The monomer–dimer gas on a two-dimensional net with coordination 5, 6 and 7

The infinite net has sites A, B and C in each cell (r₁,r₂). The bonds are A–A(0,1), A–B, A–B(0,−1), A–B(0,1), A–C(−1,−1), A–C(−1,1), B–B(0,1), B–C, C–C(0,1) and their translates, where a bare letter means cell 0. Dimers cover bonds, no two sharing a site, with activity z = 1. Bound the pressure p = lim (ln Z)/N per site.

Bounds are rounded outwards (lower ones down, upper ones up). Gaps and percentages come from the printed numbers.

By Heilmann–Lieb the matching polynomial's roots are real, with squares x ≤ 4(7 − 1) = 24. So p is the mean of g(x) = ½ ln(1 + x), whose derivatives alternate in sign. By Godsil, ⟨xᵏ⟩ counts closed walks of length 2k on the tree of self-avoiding paths.

From A, the paths of 1, 2, … steps number 7, 35, 162, 734, 3312, and the closed walks of 2, 4, … steps 7, 7² + 2×6 + 3×5 + 2×4 = 84, 7³ + 2×7×35 + 2×6² + 3×5² + 2×4² + 162 = 1174, then 17636 and 276296.
From B, the paths of 1, 2, … steps number 6, 32, 152, 692, 3130, and the closed walks of 2, 4, … steps 6, 6² + 3×6 + 2×5 + 4 = 68, 6³ + 2×6×32 + 3×6² + 2×5² + 4² + 152 = 926, then 13726 and 213460.
From C, the paths of 1, 2, … steps number 5, 25, 132, 614, 2764, and the closed walks of 2, 4, … steps 5, 5² + 2×6 + 5 + 2×4 = 50, 5³ + 2×5×25 + 2×6² + 5² + 2×4² + 132 = 636, then 9104 and 139192.
With four rings of 3 bonds per cell, the mean first departs from that on the tree of all non-reversing paths at k = 3: 920 − 6×4/3 = 912.

For k = 0, 1, …, the moments mₖ = ⟨xᵏ⟩ begin 1, 6, 202/3, 912, 40466/3, 628948/3, 10087396/3, 55103852. The means of (24 − x)xᵏ begin 18, 230/3, 704, 25198/3, 342236/3, 5007356/3.

A Gauss, Radau or Lobatto rule replaces the spectrum by a few weighted nodes with the same moments up to order K, fixing none, one or both ends of x's range as nodes. The others are the roots of a polynomial that is orthogonal under the weight which vanishes at those ends. The rule integrates a Hermite interpolant of g, whose remainder has one sign, so rules with a node at 0 give lower bounds and the others upper bounds.
K = 1: Lobatto gives (3/4) g(0) + (1/4) g(24), so p ≥ 0.402.
   Gauss gives g(6), so p ≤ 0.973.
K = 2: Radau gives (47/101) g(0) + (54/101) g(101/9), so p ≥ 0.669.
   Radau gives (486/533) g(115/27) + (47/533) g(24) ≈ 0.757 + 0.142, so p ≤ 0.899.
K = 3: Lobatto gives 0.4021 g(0) + 0.5635 g(1056/115) + 0.03441 g(24) ≈ 0 + 0.654 + 0.055, so p ≥ 0.709.
   Gauss, from the roots of 141x² − 2286x + 4222, gives 0.6761 g(2.126) + 0.3239 g(14.09) ≈ 0.385 + 0.440, so p ≤ 0.825.
K = 4: Radau, from the roots of 2111x² − 43929x + 172109, gives 0.2944 g(0) + 0.4825 g(5.235) + 0.2231 g(15.57) ≈ 0 + 0.4415 + 0.3132, so p ≥ 0.754.
   Radau, from the roots of 15287x² − 218733x + 333749, gives 0.62027 g(1.7366) + 0.3667 g(12.57) + 0.01303 g(24) ≈ 0.3122 + 0.4782 + 0.0210, so p ≤ 0.812.
K = 5: Lobatto, from the roots of 333749x² − 6374026x + 21965807, gives 0.2687 g(0) + 0.4677 g(4.512) + 0.25885 g(14.586) + 0.004756 g(24) ≈ 0 + 0.399 + 0.355 + 0.008, so p ≥ 0.762.
   Gauss, from the roots of 152027x³ − 3863892x² + 23748107x − 20968538, gives 0.4880 g(1.057) + 0.3449 g(7.951) + 0.1671 g(16.41) ≈ 0.176 + 0.378 + 0.239, so p ≤ 0.793.

Gaps are relative to the last row's midpoint, p ≈ 0.780, and K = 9 is skipped.
K | p ≥ | p ≤ | gap/p
6 | 0.772 | 0.790 | 2.3%
7 | 0.7749 | 0.7841 | 1.2%
8 | 0.7779 | 0.7831 | 0.67%
10 | 0.7794 | 0.7811 | 0.22%
11 | 0.77961 | 0.78059 | 0.13%
These rules and 11 exact moments took 3 s. The Mayer series begins 3 − 101/6 + 152 − 20233/12 ≈ −1548, with growing terms. At K = 8, knowing only x ≤ 48 gives p ≤ 0.7836, and having no ceiling p ≤ 0.7841, which multiply the gap by 1.1 and 1.2.

The covered share of the sites is ρ = ⟨zx/(1 + zx)⟩. Its derivatives in x alternate too, and the rules without the top node are Padé approximants. These are the first few.
ρ ≤ 6z/(1 + 6z) ≤ 0.8572
ρ ≥ 54z/(9 + 101z) ≥ 0.4909
ρ ≤ (846z + 4222z²)/(141 + 2286z + 4222z²) ≤ 0.7623
ρ ≥ (37998z + 364300z²)/(6333 + 131787z + 516327z²) ≥ 0.6147
ρ ≤ (2736486z + 38840602z² + 62905614z³)/(456081 + 11591676z + 71244321z² + 62905614z³) ≤ 0.7147
K = 11 gives 0.6764 ≤ ρ ≤ 0.6818. The Bethe approximation, which ignores rings, gives p ≈ 0.78100, and that lies 0.053% of p above the upper bound.